How much frustration a ferromagnet on the square-octagon lattice with the diameters of its octagons survives, J = (−1, −0.25, J₃)

Spins 1/2 sit on the infinite square-octagon lattice with the diameters of its octagons. Its 2D cell has four sites (A1 to A4), and A4(0,−1) is A4 shifted by (0,−1) cells. Each cell's ten bonds form three symmetry classes:
class 1, J₁ = −1: A1–A2, A1–A3, A2–A4, A3–A4 (making squares)
class 2, J₂ = −0.25: A1–A4(0,−1), A2–A3(1,0) (making dimers)
class 3, J₃ > 0: A1–A4(1,−1), A1–A4(−1,−1), A2–A3(1,1), A2–A3(1,−1) (diameters, making chains)
H = Σ J Sᵢ·Sⱼ counts each bond once, with ħ = 1. Bound J₃*, the largest J₃ at which the fully polarized state is a ground state.

Bounds are rounded outwards (lower ones down, upper ones up). Gaps and percentages come from the printed bounds.

Let p₁, p₂, p₃ average the singlet projector Π = 1/4 − S·S by class. A cell's energy exceeds the polarized state's by 4p₁ + 0.5 p₂ − 4J₃p₃. Three spins obey aΠ₁₂ + bΠ₂₃ ≥ Π₁₃/(1/a + 1/b) for a, b > 0, like conductances in series. The path A1–A4(0,−1)–A2(0,−1)–A3(1,−1)–A4(1,−1) spans a class-3 bond. Sharing each ferromagnetic coupling among that path's symmetry copies gives 1/2 to each of its two class-1 bonds and 1/16 to each of its two class-2 bonds. So J₃* ≥ 1/(2 × 2 + 2 × 16) = 1/36.

To test a magnon, tilt the spins by small angles proportional to u = 7, 8, 8, 7 on A1, A2, A3, A4, changing sign with each step along the second axis. A bond's Π is then proportional to (Δu)², and by class Σ(Δu)² is 4 × 1² = 4, 196 and 2 × 14² + 2 × 16² = 904. So J₃* ≤ (4 + 0.25 × 196)/904 = 53/904 < 0.059.

Each of these optimized states lies below the polarized one for J₃ over its entry, by interval arithmetic.
state | J₃* ≤
two magnons over 3000 nearby relative positions, with Bloch phases (0°, 0°) per cell | 0.058
16 unentangled spins, repeated by (2,0) (0,2), with p₃ = 0.50 | 0.059
one 16-site cluster, repeated by (2,0) (0,2), with p₃ = 0.50 | 0.057
one 16-site cluster joined by four 4-site gates, repeated by (2,0) (0,2), with p₃ = 0.51 | 0.056
A search for compact bound states of three or four magnons found none that beats one magnon.

Spread the coefficients of 4p₁ + 0.5 p₂ − 4J₃p₃ over a cluster to make an operator W, perhaps with added terms whose weights cancel over equivalent places. If W ≥ 0, then summing its symmetry copies shows that no state lies below the polarized one, so J₃* ≥ J₃. Here are six of 50 clusters tried with tuned weights, each the best trade-off of bound and simplicity in its size range, except IV, picked as a weaker contrast:
I, a square with two of its twelve neighbours: A1, A4(0,−1), A1(1,0), A4(1,−1), A2(0,−1), A3(1,−1)
II, a square with five of its twelve neighbours: A1, A2, A3(1,−1), A4(1,−1), A1(1,0), A3(1,0), A2(0,−1), A4(0,−1), A1(1,−1)
III, a pentagon with six of its 13 neighbours: A1, A2, A3(1,0), A1(1,0), A4(0,−1), A4(1,−1), A2(0,−1), A3(1,−1), A4, A3, A2(1,0)
IV, a square with eight of its twelve neighbours: A1, A4(0,−1), A1(1,0), A4(1,−1), A2, A2(0,−1), A3(1,0), A3(1,−1), A3, A2(1,0), A3(0,−1), A2(1,−1)
V, a pentagon with eight of its 13 neighbours: A1, A2, A3(1,0), A1(1,0), A4(0,−1), A4(1,−1), A2(0,−1), A3(1,−1), A4, A3, A4(1,0), A2(1,0), A3(0,−1)
VI, a class-2 bond with its eight neighbours and four further sites: A1, A4(0,−1), A2, A3, A2(0,−1), A3(0,−1), A1(1,0), A1(−1,0), A4(1,−1), A4(−1,−1), A2(−1,0), A3(1,0), A2(−1,−1), A3(1,−1)
The table has the best J₃ at which a search by Newton's method certified each, to 0.001, with the number of free weights in brackets.
cluster | sites | equal weights | tuned weights | added pair terms | added four-site terms | gap relative to 0.056 | seconds
I | 6 | 0.024 | 0.027 (1) | 0.035 (3) | none free | 38% | 0.3
II | 9 | 0.039 | 0.040 (10) | 0.041 (24) | not run | 27% | 2
III | 11 | 0.040 | 0.042 (13) | 0.043 (42) | not run | 23% | 22
IV | 12 | 0.039 | 0.041 (3) | 0.042 (7) | not run | 25% | 1
V | 13 | 0.040 | 0.043 (16) | 0.044 (63)* | not run | 21% | 40
VI | 14 | 0.040 | 0.044 (4) | 0.044 (10) | not run | 21% | 8
A * after a bound marks a search that stopped early.

At J₃ = 0.044, number the sites of VI from 1 to 14 and share out these weights evenly:
Π, class 1, total 4: 2.32 over 1–3, 1–4, 2–5, 2–6; 1.68 over 7–12, 8–11, 9–14, 10–13
Π, class 2, total 0.5: 0.15 over 1–2; 0.24 over 3–12, 4–11, 5–14, 6–13; 0.11 over 7–9, 8–10
Π, class 3, total −0.176: −0.12 over 1–9, 1–10, 2–7, 2–8; −0.056 over 3–14, 4–13, 5–12, 6–11
Interval Cholesky factorization proves W ≥ 0.0011 outside the polarized multiplet, where it vanishes, so J₃* ≥ 0.044.

So 0.044 ≤ J₃* ≤ 0.056. Cluster V closes 57% of the distance from 1/36 to 0.056.